Two electrons in a double well, in one dimension

Two electrons (ħ = m = 1) move in the continuum on the whole line, in the potential v(x) = −4.5 exp(−(x + 1.25)²/0.5625) − 5 exp(−(x − 1.25)²/0.5625). They have the softened Coulomb repulsion w(r) = 0.5/√(r² + 0.25). E is the lowest singlet, and E′ the lowest triplet.

Bounds, including those on v, orbital energies and Onsager's cost, are rounded outwards (lower ones down, upper ones up). Tabulated gaps and the percentage recovered come from the printed numbers.

Cutting the line at ±5 with Neumann conditions can only lower E, and v ≥ −0.001 outside. With one or two electrons out there, their repulsion dropped and the rest bounded as below, the energy is at least −3.238 − 0.001 = −3.239 or −2 × 0.001 = −0.002. So a lower bound for |x| < 5 holds on the whole line, up to −3.239.

Inside the cuts, orbitals 1 to 3 have energies of at least −3.238, −2.836, −0.683. Dropping w gives E ≥ −2 × 3.238 = −6.476.

Onsager: w is positive definite, so the two electrons with countercharges 0.6 and 1.1 at −1.25 and 1.25 have energy ≥ 0, self-terms included. In place of their repulsion, v gains 0.6w(|x + 1.25|) + 1.1w(|x − 1.25|), at a cost of ½(2 + 0.6² + 1.1²)w(0) + 0.66w(2.5) ≤ 1.915. The new levels inside the cuts give E ≥ −2 × 2.230 − 1.915 = −6.375, recovering 17% of w's effect (about 0.581).

A preliminary trial state gives E ≤ −5.89. Bazley's inequality w ≥ P[P(w + c)⁻¹P]⁻¹P − c holds for any projection P and shift c > 0. If P keeps the orbital products with energy under the cutoff −5.89 + c, all others stay at or above −5.89, and a finite matrix gives the bound. For the orbitals (1,1) alone, ⟨w⟩ ≈ 0.735 would become 1/0.3681 − 2 ≈ 0.717 at c = 2. The cutoff −3.89 keeps (1,1), (1,2), (1,3) and (2,2), where 1/(w + 2) ≈ [[0.368, −0.014, −0.002, −0.003], [−0.014, 0.448, −0.009, 0.014], [−0.002, −0.009, 0.402, −0.002], [−0.003, 0.014, −0.002, 0.370]]. From unrounded entries and orbital energies, H becomes [[−5.7539, 0.0867, 0.0122, 0.0156], [0.0867, −5.8326, 0.0517, −0.0843], [0.0122, 0.0517, −3.4300, 0.0087], [0.0156, −0.0843, 0.0087, −4.9623]], which gives −5.896. The best trial state's main configurations in the first eight orbitals have these uncertified weights.
orbitals | energy | in that matrix's lowest state | in the best trial state
(1,2) | −3.238 − 2.836 = −6.074 | 0.7168 | 0.7282
(1,1) | −2 × 3.238 = −6.476 | 0.2757 | 0.2638
(2,2) | −2 × 2.836 = −5.672 | 0.0073 | 0.0074
(1,3) | −3.238 − 0.683 = −3.921 | 0.0002 | 0.0002
all others | – | under 0.0005 | 0.0004

Rayleigh–Ritz with walls at ±5 gives upper bounds, and gaps are relative to w's effect, 0.581.
c | cutoff | Neumann states | lower | upper | gap | time
2 | −3.89 | 4 | −5.8959 | −5.8934 | 0.43% | 20 ms
5 | −0.89 | 17 | −5.89480 | −5.89435 | 0.077% | 30 ms
10 | 4.11 | 62 | −5.894667 | −5.894584 | 0.014% | 30 ms
30 | 24.11 | 231 | −5.8946442 | −5.8946399 | 0.00074% | 70 ms
At the fixed cutoff 4.11, c = 0.5 gives −5.895349, c = 5 gives −5.894734, c = 10 gives −5.894667 and c = 11 gives only the omitted states' 4.11 − 11 = −6.89. Altogether −5.8946442 ≤ E ≤ −5.8946399. Even without w, the enclosures of the orbital energies would leave a gap of 1.4×10⁻⁶.

The same method encloses the other state.
state | bound without w (inside the cuts) | main orbitals and weight | lower | upper | minus E
lowest triplet | −6.074 | (1,2), over 99% | −5.8640979 | −5.8640930 | [0.0305420, 0.0305512]

Other repulsions give:
w | E | E′ − E
0.05/√(r² + 0.25) | [−6.40092, −6.40090] | [0.34921, 0.34924]
0.125/√(r² + 0.25) | [−6.29260, −6.29259] | [0.27232, 0.27234]
0.25/√(r² + 0.25) | [−6.12049, −6.12048] | [0.15243, 0.15246]
0.75/√(r² + 0.25) | [−5.77455, −5.77454] | [0.01374, 0.01376]